A band-filling lower bound for the Hubbard model on the triangular lattice at n = 1

Spin-½ electrons move on an infinite two-dimensional lattice. The bond vectors, in the lattice basis, are (1,0), (0,1), (1,1). Each site has six bonds.

  H = −Σ_bonds t T_ij + Σ_sites U d_i,

with T_ij = Σ_σ (c†_iσ c_jσ + h.c.), n_i = n_i↑ + n_i↓ and d_i = n_i↑ n_i↓. Here t = 1 and U = 8. There is n = 1 electron per site, and e is the ground-state energy per site. How well does Pauli's principle for the Hubbard operators bound e?

Bounds are rounded outwards (lower ones down, upper ones up). Gaps and percentages come from the printed numbers.

All sites are equivalent, so a ground state averaged over lattice symmetries and spin rotations has ⟨n_iσ⟩ = 1/2. Split c_σ into ξ_σ = c_σ(1 − n_−σ) and η_σ = c_σ n_−σ. Their mean anticommutators are 1/2 and 1/2, with no cross term. On a site Σ_σ η†η = 2d and ξ†η = 0, so for any μ and λ, H − μN is a quadratic form in (ξ, η). Each level ε of the hopping matrix gives it the block [[ε − μ, ε − λ], [ε − λ, ε − μ + 4]]. Since 0 ≤ A†A ≤ {A, A†} for any sum A of these operators, the matching block of occupations lies between 0 and diag(1/2, 1/2). Its least energy f is the sum of the negative eigenvalues of that diagonal matrix times the form's block. They solve E² − τE + D = 0, with τ the product's trace and D its determinant. With both spins,
  e ≥ μ + 2 avg f(ε),
where avg is the mean over the levels.

The band is ε = −2 cos k₁ − 2 cos k₂ − 2 cos(k₁ + k₂). Let w sum the products of t over the walks of j steps from the origin to each site. By j:
    1: 1 on (−1,−1), (−1,0), (0,−1), (0,1), (1,0), (1,1). Σw² = 6.
    2: 6 on (0,0); 2 on (−2,−1), (−1,−2), (−1,−1), (−1,0), (−1,1), (0,−1), (0,1), (1,−1), (1,0), (1,1), (1,2), (2,1); 1 on (−2,−2), (−2,0), (0,−2), (0,2), (2,0), (2,2). Σw² = 90.
    3: 15 on 6 sites; 12 on (0,0); 6 on 12 sites; 3 on 12 sites; 1 on 6 sites. Σw² = 2040.
    4: 90 on (0,0); 60 on 6 sites; 48 on 6 sites; 34 on 6 sites; 16 on 12 sites; 12 on 6 sites; 6 on 6 sites; 4 on 12 sites; 1 on 6 sites. Σw² = 54810.
    5: 360 on (0,0); 340 on 6 sites; 220 on 6 sites; 200 on 6 sites; 120 on 12 sites; 75 on 6 sites; 40 on 6 sites; 35 on 12 sites; 20 on 6 sites; 10 on 12 sites; 5 on 12 sites; 1 on 6 sites. Σw² = 1588356.
    6: 2040 on (0,0); 1680 on 6 sites; 1320 on 6 sites; 1095 on 6 sites; 690 on 12 sites; 530 on 6 sites; 330 on 6 sites; 270 on 12 sites; 156 on 6 sites; 90 on 12 sites; 66 on 12 sites; 30 on 6 sites; 20 on 6 sites; 15 on 12 sites; 6 on 12 sites; 1 on 6 sites. Σw² = 47977776.
The moment M_j = avg ε^j is (−1)^j w at the start, and M_2j = Σw². These and longer walks give M_1 = 0, M_2 = 6, M_3 = −12, M_4 = 90, M_5 = −360, M_6 = 2040, M_7 = −10080 and M_8 = 54810.

A site's |t| add up to 6, so x = ε/6 lies in [−1, 1], and any polynomial p(x) ≤ f there gives a bound. It suffices that p ≤ 0, p ≤ τ and p² − τp + D ≥ 0, which exact root isolation confirms. The mean of x^j is M_j/6^j.
  μ = 2, λ = 0: τ = ε, D = −1, p = −2.844x² + 3x − 1.108, and 2 + 2(−1.108 − 2.844 × 1/6) gives e ≥ −1.1640.
  μ = 2.2, λ = 0.5: τ = ε − 0.2, D = 0.15ε − 1.0525, p = 0.11x⁴ − 1.386x³ − 3.136x² + 3.681x − 1.18, and 2.2 + 2(−1.18 − 3.136 × 1/6 − 1.386 × (−1/18) + 0.11 × 5/72) gives e ≥ −1.0361.
  μ = 2.3, λ = 0.4: τ = ε − 0.3, D = 0.05ε − 1.0175, p = −1.145x⁶ + 0.618x⁵ + 2.742x⁴ − 0.902x³ − 3.772x² + 3.522x − 1.188, and 2.3 + 2(−1.188 − 3.772 × 1/6 − 0.902 × (−1/18) + 2.742 × 5/72 + 0.618 × (−5/108) − 1.145 × 85/1944) gives e ≥ −1.0097.
For the last, with each entry rounded from its exact value:
ε | τ | D | roots | f | p
−6 | −6.300 | −1.318 | −6.503, 0.203 | −6.503 | −6.601
−4.5 | −4.800 | −1.243 | −5.046, 0.246 | −5.046 | −5.054
−3 | −3.300 | −1.168 | −3.622, 0.322 | −3.622 | −3.645
−1.5 | −1.800 | −1.093 | −2.279, 0.479 | −2.279 | −2.280
0 | −0.300 | −1.018 | −1.170, 0.870 | −1.170 | −1.188
1.5 | 1.200 | −0.943 | −0.541, 1.741 | −0.541 | −0.546
3 | 2.700 | −0.868 | −0.290, 2.990 | −0.290 | −0.310
4.5 | 4.200 | −0.793 | −0.181, 4.381 | −0.181 | −0.238
6 | 5.700 | −0.718 | −0.123, 5.823 | −0.123 | −0.125

Upper bounds come from trial states. Uncorrelated sites, filled at random so as to minimize just the on-site terms, have energy 0. A Hartree–Fock state in a tripled cell (local spins up to 0.44, hardly any net spin) gives e ≤ −0.5131. Separate strips holding 5/6 of the bonds, in matrix-product states of bond dimension 120, give e ≤ −0.5048. A gap is the distance from a lower bound to −0.5131, relative to the energy 0.5131 gained over the uncorrelated sites.

Higher degrees use longer walks:
highest degree allowed | μ | λ | lower bound | gap | seconds
2 | 2 | 0 | −1.1640 | 127% | 0.3
4 | 2.2 | 0.5 | −1.0361 | 102% | 0.2
6 | 2.3 | 0.4 | −1.0097 | 97% | 0.3
8 | 2.26 | 0.43 | −0.9904 | 93% | 0.4
12 | 2.21 | 0.43 | −0.9892 | 93% | 0.6
16 | 2.08 | 0.43 | −0.9889 | 93% | 1
24 | 2.3 | 0.43 | −0.9889 | 93% | 6

Bounding the two parts of H separately gives −1.9912 for the free band (at degree 24) and 0 for the on-site term, a gap of 288%. The table's last row closes 68% of that. With λ = μ, so that no multiple of ξ†η = 0 is added to H − μ Σ c†c, degree 24 gives −1.3563 in place of −0.9889.

Anderson's bound instead spreads one cell of H − μN over equivalent terms of an operator h on the sites 00 01 10 11 12 21, numbered from 1, and takes its lowest level over all particle numbers. Sites are named by position, so 10 is the site at (1,0). The best weights, at μ = 4.36, round to
  h = −0.57(T_12 + T_13)/2 − 0.59 T_14 − 0.9(T_24 + T_34)/2 − 0.32(T_25 + T_36)/2 − 0.62(T_45 + T_46)/2 + 1.45 d_1 + 2.22(d_2 + d_3)/2 + 3.39 d_4 + 0.94(d_5 + d_6)/2 − 0.79 n_1 − 1.24(n_2 + n_3)/2 − 1.97 n_4 − 0.36(n_5 + n_6)/2.
With 0, 1, 2, … electrons the lowest levels are about 0.00, −2.59, −4.30, −4.89, −5.23, −5.496, −5.514, −5.35, −5.02, −4.39, −3.65, −2.66, −0.72. The proved minimum gives e ≥ −5.5145 + 4.36 = −1.1545.
Below, n varies, and new upper bounds are from mean-field states.
n | separate parts | degree 24 | cluster | upper bound
1/4 | −1.1899 | −1.1608 | −1.4277 | −1.0590
1/2 | −1.8400 | −1.6557 | −2.0052 | −1.3330
3/4 | −2.0716 | −1.5619 | −1.8999 | −1.1113
1 | −1.9912 | −0.9889 | −1.1545 | −0.5131
The cluster never beats the degree-24 bound here.

Result: −0.9889 ≤ e ≤ −0.5131, a gap of 93%. The lower bound comes from band filling at degree 16, by a separate certificate that is not shown.